Does a four-body molecule of mass ratio 9 lie below its two atoms?

In the 3D continuum and in atomic units, two particles of mass 9 and charge 1 and two of mass 1 and charge −1 interact by Coulomb forces alone. No exchange symmetry is imposed. Bound E, the bottom of the spectrum at zero total momentum.

Final and intermediate bounds are rounded outwards (lower ones down, upper ones up), with their coefficients rounded in the safe direction. Percentages come from the printed bounds, and any after "at least" is rounded down.

1. Hylleraas and Ore's state. Call the positive particles 3 and 4, a distance R apart. Take ψ = φ + χ, with φ = exp(−(13r₁₃ + 2r₁₄ + 13r₂₄ + 2r₂₃)/2) and χ the same with 1 and 2 swapped. ψ is also unchanged by swapping 3 with 4, or (1, 2) with (3, 4). So the two repulsions, the four attractions and the four ⟨p²⟩ are each equal, and χ² counts as φ². At fixed R the integrals over 1 and 2 factor into convolutions, here divided by 4π.
For φ², in units of 2/4492125, e^(−13r) with e^(−2r) gives f = −(104/R − 2145)e^(−2R) + (104/R + 330)e^(−13R). A factor 1/r on the first gives g = −(330/R − 27225/2)e^(−2R) + (330/R)e^(−13R) and one on the second gives h = (2145/R)e^(−2R) − (2145/R + 27225/2)e^(−13R).
The norm is ∫f²R² ≈ 120205.6, each repulsion is ∫f²R = 568611065/2704 + 10816·ln(225/104) ≈ 218632.0, and the attractions are ∫fgR² ≈ 796842.1 and ∫fhR² ≈ 220991.6. By parts, each p² gives (13∫fgR² + 2∫fhR²)/2 ≈ 5400465.
For φχ, in units of 1/6750, e^(−15r/2) with e^(−15r/2) gives f = (4 + 30R + 75R²)e^(−15R/2). A factor 1/r on the first gives g = (30 + 225R)e^(−15R/2).
The norm is ∫f²R² = 176/1125, each repulsion is ∫f²R = 16/27, and the attractions are ∫fgR² = 56/75. With θ the angle at 1, ∇₁φ·∇₁χ = (13 + (173/4)·cos θ)φχ, and by parts 1 + cos θ averages like 4/(15r₁₃). So each p² gives (173/15)∫fgR² − (121/4)∫f²R² = 4364/1125.
Adding them with the weights 1 and (1331/4)², the squared ratio of their units, ⟨pᵢ²⟩ ≤ 42.3913 for all four, and the four attractions less the two repulsions are at least 13.0727. As Σ 1/(2mᵢ) = 10/9, the best dilation gives E ≤ −13.0727²/(4·(10/9)·42.3913) ≤ −0.9070.

2. Equal shares. Drop the repulsions, and let each particle split its kinetic energy equally among its attractive pairs. Each of the 4 pairs is a hydrogen atom, ak² − 1/r ≥ −1/(4a), where k is conjugate to r and a = 1/36 + 1/4 = 5/18. So E ≥ −4/(4·(5/18)) = −3.6.

3. Tuned shares. Write the momenta as Q/2 + uᵢ for the positive particles and −Q/2 + vⱼ for the negative ones, where Σ uᵢ = Σ vⱼ = 0. Let S = Σ uᵢ² and S′ = Σ vⱼ². The commutators of rᵢⱼ with uᵢ, −vⱼ and Q are 1/2, 1/2 and 1 times the canonical one. The kinetic energy is S/18 + S′/2 + 5Q²/18. Since (1/2)·0.279 + (1/2)·0.838 + 0.4415 = 1, k = 0.279uᵢ − 0.838vⱼ + 0.4415Q is conjugate to rᵢⱼ, and Σ k² ≤ 0.15569S + 1.4045S′ + 0.77969Q². With a = 0.355, aΣ k² is at most the kinetic energy, term by term, so E ≥ −4/(4·0.355) = −200/71 ≥ −2.8170.

4. Onsager's argument. Split 1/r = w + s with s = δ/(e^(δr) − 1). At wavenumber cδ, w's Fourier transform is proportional to 1/c² − Σ 2n/(n² + c²)², which is positive (Mathieu). So Σ qᵢqⱼw ≥ 0 with i = j included, and w(0) = δ/2. The w terms of all pairs are at least −(2 + 2)δ/4. Of the s terms keep only the attractions, with the last step's a and Hulthén's ak² − s ≥ −(1 − aδ)²/(4a):
E ≥ −4(1 − 0.355δ)²/(4·0.355) − δ ≥ −2.8170 + δ − 0.355δ². At δ = 1.4, E ≥ −2.1128.

Result: −2.1128 ≤ E ≤ −0.9070. Relative to the binding of two separate atoms, 0.9, the gaps are 299% (equal shares), 212% (tuned shares) and 134% (Onsager). Two separate atoms of reduced mass 0.9 have the energy −0.9. The trial state is at least 0.77% lower, so the system can't split that way (an ion and a free particle aren't examined). Both energies scale with the reduced mass, so that holds at every mass ratio.